Two-electron density-matrix bounds for silirene (C₂H₄Si), (12e, 12o)

The model geometry is C2v, with these bond lengths in Å: C1–C2 1.34; each Si–C 1.82; C1–H1, C2–H2 1.09; Si–H3, Si–H4 1.49. Angles: H3–Si–C1 122°, H1–C1–Si 155°. Dihedrals: C2–Si–C1–H1 180°, H3–Si–C1–C2 about 104°. H is the Coulomb Hamiltonian of 12 electrons in the 12 natural orbitals of a ¹A₁ CASSCF/def2-SVP solution, with 9 inner orbitals (5 a₁, 1 b₁, 3 b₂) kept full. This finite model is defined by its integrals in double precision, and its lower bounds say nothing about the continuum.

Orbitals (C2v labels; main atomic weights):
1 (a₁): σ(C–C, Si–C, Si–H); Si 3s 35%, C 2p 24%, H3/H4 1s 21%
2 (a₁): σ(C–C, Si–H); C 2p 37%, H3/H4 1s 20%, C 2s 16%
3 (b₁): σ(Si–H); H3/H4 1s 58%, Si 3p 40%
4 (a₁): σ(C–C, Si–C); C 2p 67%, Si 3p 20%
5 (b₂): mixed; Si 3p 41%, C 2p 40%
6 (b₁): mixed; C 2p 93%
7 (a₂): mixed; C 2p 99%
8 (b₂): mixed; Si 3p 53%, C 2p 36%
9 (a₁): σ*(Si–C, Si–H); Si 3s 49%, H3/H4 1s 29%
10 (b₂): σ*(C1–C2); C 2p 49%, C 2s 48%
11 (b₁): σ*(Si–H); Si 3p 55%, H3/H4 1s 37%
12 (a₁): σ*(Si–C, Si–H); Si 3p 50%, H3/H4 1s 19%, non-valence 13%

The determinant Φ with occupations |222222000000⟩ lies at −366.7611 hartree. E is H's lowest singlet eigenvalue, in millihartree (mEh) from there, and −E will be called the correlation energy. How closely does each positivity condition bound E, and what does it forbid?

Energy bounds are rounded outwards (lower ones down, upper ones up). The gaps and percentages that follow come from the printed numbers, and are rounded down where marked ≥.

⟨H⟩ is linear in the one- and two-electron density matrices (the moments), so its minimum under conditions that every state obeys is a lower bound, here certified in interval arithmetic. The minimizing moments are called the optimum. With annihilators a, occupations n = a†a and their total N, ⟨B†B⟩ ≥ 0 for any linear combination B of monomials aa (D), a†a† (Q) or a†a (G). For aaa (T1) or a†aa (T2), the three-electron terms cancel in ⟨B†B + BB†⟩ ≥ 0. The moments are spin-invariant, and obey the sum rules ⟨X(N − 12)⟩ = ⟨XS_z⟩ = 0 for X = 1 or a†a. So the 12 electrons form 21 singlet and 45 triplet pairs, as do the 12 holes. The 1,464 distinct moments fill blocks of these sizes.
operators | A₁ | A₂ | B₁ | B₂
D, Q, spin 0 | 28 | 14 | 18 | 18
D, Q, spin 1 | 16 | 14 | 18 | 18
G, spin 0 | 44 | 28 | 36 | 36
G, spin 1 | 44 | 28 | 36 | 36
T1, spin 1/2 | 153 | 133 | 143 | 143
T1, spin 3/2 | 49 | 61 | 55 | 55
T2, spin 1/2 | 464 | 400 | 432 | 432
T2, spin 3/2 | 202 | 194 | 198 | 198

H couples Φ by V = 135 mEh to a function with occupations |222220200000⟩ that lies Δ = 734 above it, so those two alone reach about Δ/2 − √(V² + Δ²/4) = −24. Full CI (57,088 ¹A₁ functions) gives a state Ψ with the leading weights |222222000000⟩ 0.911, |222220200000⟩ 0.019, |222202020000⟩ 0.0063, |222112011000⟩ 0.0055, |222121110000⟩ 0.0051, |212221100100⟩ 0.0041 and occupations 1.986, 1.983, 1.977, 1.969, 1.963, 1.937, 0.061, 0.037, 0.036, 0.019, 0.017, 0.015. Ψ proves E ≤ −133.451 and is numerically exact, so a lower bound's gap to that is its own slack. Among cheaper upper bounds, CISD (193 functions) gives −123.6, CISDT (1,523 functions) gives −124.7 and CISDTQ (7,198 functions) gives −133.10.

In the ladder, Pauli caps each spin orbital at one electron. An eigenvalue is the least value of a condition's mean square over B with coefficients of norm 1, and the last column has those below −10⁻⁵ of the next two conditions, at each optimum.
conditions | E ≥ | gap | gap over −E | seconds | eigenvalues
D | −10541 | 10407.549 | 7799% | 2.1 | Q −4.9, G −30
D+Pauli | −6557 | 6423.549 | 4813% | 1.9 | Q −1.0, G −9.7
DQ | −2703 | 2569.549 | 1925% | 1.6 | G −5.0, T1 −0.50
DG | −167.0 | 33.549 | 25% | 2.5 | Q −0.039, T1 −0.037
DQG | −160.7 | 27.249 | 20% | 2.2 | T1 −0.012, T2 −0.018
DQG+T1 | −144.38 | 10.929 | 8.2% | 7.4 | T2 −0.0070
DQG+T2 | −134.267 | 0.816 | 0.61% | 62 | –
DQG+T1+T2 | −134.267 | 0.816 | 0.61% | 80 | –

D alone lets orbital 2 [σ(C–C, Si–H)] hold 5.87 electrons, and Pauli closes 38% of the D gap.

The D+Pauli optimum violates Q, for example on orbitals 1 [σ(C–C, Si–C, Si–H)] and 2 [σ(C–C, Si–H)]. For B = a†₁↑a†₂↑, B†B = (1−n₁↑)(1−n₂↑) = 1 − n₁↑ − n₂↑ + n₁↑n₂↑ has the rounded mean 0.000 in Ψ, but −0.968 in that optimum. In all, Q closes 60% of the D+Pauli gap. Imposing this inequality alone gains next to nothing. All of Q on these 2 orbitals gives E ≥ −6189, or 9.5% of the gain from Q.

The DQ optimum violates G, for example on orbitals 6 [mixed] and 11 [σ*(Si–H)]. For B = a†₆↑a₁₁↑, B†B = (1−n₆↑)n₁₁↑ = n₁₁↑ − n₆↑n₁₁↑ has the mean 0.002 in Ψ, but −0.654 in that optimum. In all, G closes 99% of the DQ gap. Imposing this inequality alone gains next to nothing. All of G on these 2 orbitals gains next to nothing.

The DG optimum violates Q, for example on orbitals 5, 6, 7 [mixed]. Take B₁ = a†₇↑a†₇↓, B₂ = a†₆↑a†₆↓ and B₃ = a†₅↑a†₅↓.
rounded mean of | Ψ | DG
B₁†B₁ = (1−n₇↑)(1−n₇↓) = 1 − n₇↑ − n₇↓ + n₇↑n₇↓ | 0.960 | 0.956
B₂†B₂ = (1−n₆↑)(1−n₆↓) = 1 − n₆↑ − n₆↓ + n₆↑n₆↓ | 0.021 | 0.025
B₃†B₃ = (1−n₅↑)(1−n₅↓) = 1 − n₅↑ − n₅↓ + n₅↑n₅↓ | 0.010 | 0.011
B₁†B₂ = a₇↓a₇↑a†₆↑a†₆↓ = a†₆↑a†₆↓a₇↓a₇↑ | −0.139 | −0.152
B₁†B₃ = a₇↓a₇↑a†₅↑a†₅↓ = a†₅↑a†₅↓a₇↓a₇↑ | −0.024 | −0.080
B₂†B₃ = a₆↓a₆↑a†₅↑a†₅↓ = a†₅↑a†₅↓a₆↓a₆↑ | 0.004 | −0.004
For B = B₁ + 3B₂ + 3B₃, the last column gives ⟨B†B⟩ = 0.956 + 9×0.025 + 9×0.011 − 6×0.152 − 6×0.080 − 18×0.004 = −0.184, against 0.333 in Ψ. In all, Q closes 19% of the DG gap. Imposing this 3×3 block alone gives E ≥ −166.8, or 3.2% of the gain from Q. All of Q on these 3 orbitals gives E ≥ −166.8, or 3.2% of that gain.

The DQG optimum violates T1, for example on orbitals 5, 6, 7 [mixed]. Take B₁ = a₆↑a₅↓a₅↑ and B₂ = a₇↓a₇↑a₆↑ (braces are anticommutators).
rounded mean of | Ψ | DQG
{B₁†, B₁} = n₅↑n₅↓n₆↑ + (1−n₅↑)(1−n₅↓)(1−n₆↑) = 1 − n₅↑ − n₅↓ − n₆↑ + n₅↑n₅↓ + n₅↑n₆↑ + n₅↓n₆↑ | 0.9449 | 0.9480
{B₂†, B₂} = n₆↑n₇↑n₇↓ + (1−n₆↑)(1−n₇↑)(1−n₇↓) | 0.0031 | 0.0020
{B₁†, B₂} = [n₆↑ + (1−n₆↑)]a†₅↑a†₅↓a₇↓a₇↑ = a†₅↑a†₅↓a₇↓a₇↑ | −0.0236 | −0.0654
In the last column the cross term's size exceeds the Cauchy–Schwarz limit √(0.9480×0.0020) = 0.0435. For B = B₁ + 10B₂, ⟨B†B + BB†⟩ = 0.9480 + 100×0.0020 − 20×0.0654 = −0.1600, against 0.7829 in Ψ. In all, T1 closes 60% of the DQG gap. Imposing this 2×2 block alone gains next to nothing. All of T1 on these 3 orbitals gains next to nothing.

The DQG optimum violates T2, for example on orbitals 3 [σ(Si–H)], 7 [mixed] and 11 [σ*(Si–H)]. For B = a†₇↓a₁₁↑a₃↑, {B†, B} = n₃↑(1−n₇↓)n₁₁↑ + (1−n₃↑)n₇↓(1−n₁₁↑) = n₇↓ − n₃↑n₇↓ + n₃↑n₁₁↑ − n₇↓n₁₁↑ has the mean 0.004 in Ψ, but −0.002 in that optimum. In all, T2 closes 97% of the DQG gap. Imposing this inequality alone gains next to nothing. All of T2 on these 3 orbitals gains next to nothing.

T2 closes 93% of the DQG+T1 gap. Its eigenvalue −0.0070 at that optimum belongs to B = 0.43 n₇↑a₆↑ + 0.28 n₇↓a₆↑ − 0.25 n₆↓a₆↑ − 0.17 a†₆↓a₇↓a₇↑ + 0.17 n₁₀↑a₆↑ + …

The optima's moments, here and above, are uncertified. In this selection, n with no arrow counts both spins, and S is an orbital's spin.
rounded mean of | Ψ | DQG+T1+T2 | DQG+T1 | DQG | DQ
n₁ | 1.986 | 1.986 | 1.985 | 1.979 | 1.000
n₂ | 1.983 | 1.982 | 1.980 | 1.977 | 1.000
n₃ | 1.977 | 1.977 | 1.973 | 1.970 | 1.000
n₄ | 1.969 | 1.968 | 1.963 | 1.964 | 1.000
n₅ | 1.963 | 1.962 | 1.956 | 1.951 | 1.000
n₆ | 1.937 | 1.936 | 1.931 | 1.926 | 1.000
n₇ | 0.061 | 0.063 | 0.072 | 0.076 | 1.000
n₈ | 0.037 | 0.038 | 0.044 | 0.048 | 1.000
n₉ | 0.036 | 0.036 | 0.042 | 0.042 | 1.000
n₁₀ | 0.019 | 0.019 | 0.020 | 0.021 | 1.000
n₁₁ | 0.017 | 0.017 | 0.018 | 0.025 | 1.000
n₁₂ | 0.015 | 0.016 | 0.016 | 0.021 | 1.000
a†₇↑a†₇↓a₆↓a₆↑ | −0.139 | −0.140 | −0.145 | −0.146 | 0.004
a†₈↑a†₈↓a₅↓a₅↑ | −0.080 | −0.081 | −0.083 | −0.092 | −0.046
a†₉↑a†₉↓a₃↓a₃↑ | −0.049 | −0.049 | −0.051 | −0.050 | −0.077
S₆·S₇ | −0.010 | −0.009 | −0.009 | −0.009 | −0.012
S₄·S₅ | −0.006 | −0.006 | −0.004 | −0.003 | 0.623

So −134.267 ≤ E ≤ −133.451. CISD provably holds at least 123.6/160.7 ≥ 76.9% of the correlation energy by DQG, and 123.6/134.267 ≥ 92.0% by DQG+T1+T2.